Ten strictly correlated electrons in an exponential dot

In the continuous plane, ten electrons have a density ρ ∝ exp(−2r). Pairs at distance d repel with w = 1/d − 1/√(d² + 16). V is the least mean repulsion of any plan, a joint distribution of the 10 positions with density ρ.

Bounds on V are rounded outwards (lower ones down, upper ones up), and percentages come from the printed numbers unless stated otherwise.

A first bound uses only ∫r²ρ = 10·1.5 = 15. As Σ_{i<j} d² = 10Σ|r_i|² − |Σr_i|², the mean d² of the 45 pairs is at most (2/9)·15 ≈ 3.33, and since w is falling and convex in d², V is at least 45 times w at that d²: V ≥ 14.4.

Upper bounds. The mean number N(r) within r is 1, 2, … at r = 0.266, 0.412, 0.549, 0.688, 0.839, 1.01, 1.22, 1.50, 1.94. Cut ρ into 2000 thin annuli of equal weight, deal them into 200 equally likely configurations, optimize each one's angles and rotate it at random. Placing electrons at N(r) = t, 1 + t, 2 + t, … for 0 < t < 1 gives V ≤ 27.132, the zigzag t, 2 − t, 2 + t, 4 − t, 4 + t, … gives 26.944, and annealing the deal gives 26.894 (8 s).

Lower bounds. Suppose w ≥ g = u(r) + u(r′) + Σ_{l≤L} K_l(r, r′) cos lθ at all radii and mutual angles θ, where each kernel K_l is positive semidefinite. Summed over all pairs and self-pairs, its term is a sum of squared multipole moments, which average at least those of ρ (zero for l > 0). So V ≥ 9∫ρu + ½∬ρρK₀ − ½Σ∫ρK_l(r, r). A semidefinite program finds g in 18 radial splines, and interval arithmetic checks it everywhere, lowering it slightly where needed. Gaps to the best plan are relative to its repulsion:
L | unknowns | V ≥ | gap | time | g at r = r′ = 0.84
0 | 171 | 18.679 | 31% | 4 s | 0.365
1 | 342 | 24.729 | 8.1% | 5 s | 0.592 + 0.304 cos θ
2 | 513 | 26.391 | 1.9% | 7 s | 0.721 + 0.485 cos θ + 0.128 cos 2θ
3 | 684 | 26.807 | 0.32% | 9 s | 0.796 + 0.599 cos θ + 0.207 cos 2θ + 0.055 cos 3θ
4 | 855 | 26.860 | 0.13% | 11 s | 0.829 + 0.650 cos θ + 0.248 cos 2θ + 0.080 cos 3θ + 0.016 cos 4θ
6 | 1197 | 26.863 | 0.12% | 16 s | 0.828 + 0.647 cos θ + 0.247 cos 2θ + 0.080 cos 3θ + 0.016 cos 4θ
Terms of g under 0.0005 in size are left out.

So 26.863 ≤ V ≤ 26.894. What follows is uncertified. In the best plan, multipole fluctuations account for 5% of the unrounded gap (l = 0), 20% (l = 1), 4% (l = 2), 5% (l = 3) and 8% (l = 4). The rest is any other l, w − g on the plan's pairs, and discretization.

The bound's derivative approximates the Kantorovich potential v = δV/δρ; a trap −v would balance the repulsion. The last three columns are averages over the best plan, for an electron at r and for the count within r:
r | N(r) | ρ | v − v(2.9) | outward force | distance to nearest neighbour | count's variance
0.11 | 0.21 | 5.1 | 9.29 | 2.8 | 0.53 | 0.17
0.2 | 0.62 | 4.3 | 8.96 | 4.7 | 0.51 | 0.24
0.35 | 1.56 | 3.2 | 8.14 | 6.4 | 0.52 | 0.29
0.49 | 2.57 | 2.4 | 7.23 | 6.7 | 0.55 | 0.36
0.62 | 3.52 | 1.8 | 6.38 | 6.5 | 0.61 | 0.29
0.76 | 4.49 | 1.4 | 5.52 | 5.9 | 0.67 | 0.58
0.92 | 5.49 | 1.0 | 4.62 | 5.2 | 0.76 | 0.44
1.1 | 6.45 | 0.71 | 3.75 | 4.4 | 0.87 | 0.42
1.3 | 7.33 | 0.47 | 2.95 | 3.6 | 0.99 | 0.59
1.7 | 8.53 | 0.21 | 1.76 | 2.4 | 1.3 | 0.25
2.3 | 9.44 | 0.064 | 0.649 | 1.4 | 1.7 | 0.25
2.9 | 9.79 | 0.019 | 0 | 0.84 | 2.2 | 0.16

How closely the rounded series for g follow w at r = r′ = 0.84 (rounded and not yet lowered, they can slightly exceed it):
θ | w | L = 1 | L = 2 | L = 4 | L = 6
15° | 4.311 | 0.886 | 1.300 | 1.736 | 1.731
30° | 2.051 | 0.855 | 1.205 | 1.508 | 1.504
45° | 1.309 | 0.807 | 1.064 | 1.216 | 1.213
60° | 0.946 | 0.744 | 0.900 | 0.942 | 0.940
75° | 0.736 | 0.671 | 0.736 | 0.734 | 0.733
90° | 0.602 | 0.592 | 0.593 | 0.597 | 0.597
105° | 0.513 | 0.513 | 0.485 | 0.511 | 0.511
120° | 0.452 | 0.440 | 0.415 | 0.452 | 0.453
150° | 0.385 | 0.329 | 0.365 | 0.382 | 0.383
180° | 0.365 | 0.288 | 0.364 | 0.363 | 0.364

Each program's dual is a relaxed pair distribution. In any plan 10 + 2⟨Σ_{i<j} cos lθ⟩ is a mean square, but these distributions need to keep it nonnegative only for l ≤ L:
l | L = 1 | L = 2 | L = 4 | L = 6 | plan
1 | 0.1 | 0.3 | 0.6 | 0.6 | 0.4
2 | −70 | 1.1 | 0.7 | 0.7 | 0.4
3 | 32 | −56 | 3 | 3 | 2.2
4 | 77 | 43 | 8 | 7 | 4
5 | −24 | 6 | 8 | 7 | 2.0
6 | −34 | 48 | 32 | 35 | 35

Some of the plan's configurations, as radii and angles from the outermost, with their repulsion before rounding:
2.0 at 0°, 1.8 at 123°, 1.5 at 276°, 1.4 at 202°, 0.72 at 27°, 0.69 at 91°, 0.59 at 319°, 0.53 at 161°, 0.47 at 241°, 0.075 at 46°: repulsion 26.9
2.4 at 0°, 1.7 at 141°, 1.4 at 281°, 1.2 at 212°, 0.86 at 35°, 0.74 at 97°, 0.62 at 331°, 0.47 at 166°, 0.39 at 254°, 0.13 at 48°: repulsion 27.0
2.6 at 0°, 1.6 at 154°, 1.3 at 286°, 1.1 at 221°, 0.96 at 43°, 0.79 at 104°, 0.64 at 340°, 0.44 at 170°, 0.35 at 265°, 0.18 at 54°: repulsion 27.0
2.9 at 0°, 1.6 at 164°, 1.3 at 291°, 1.0 at 49°, 0.98 at 227°, 0.82 at 110°, 0.67 at 348°, 0.41 at 174°, 0.32 at 274°, 0.22 at 58°: repulsion 26.9
2.3 at 0°, 1.9 at 180°, 1.0 at 301°, 1.0 at 58°, 0.98 at 238°, 0.97 at 121°, 0.57 at 0°, 0.50 at 180°, 0.25 at 275°, 0.25 at 85°: repulsion 27.1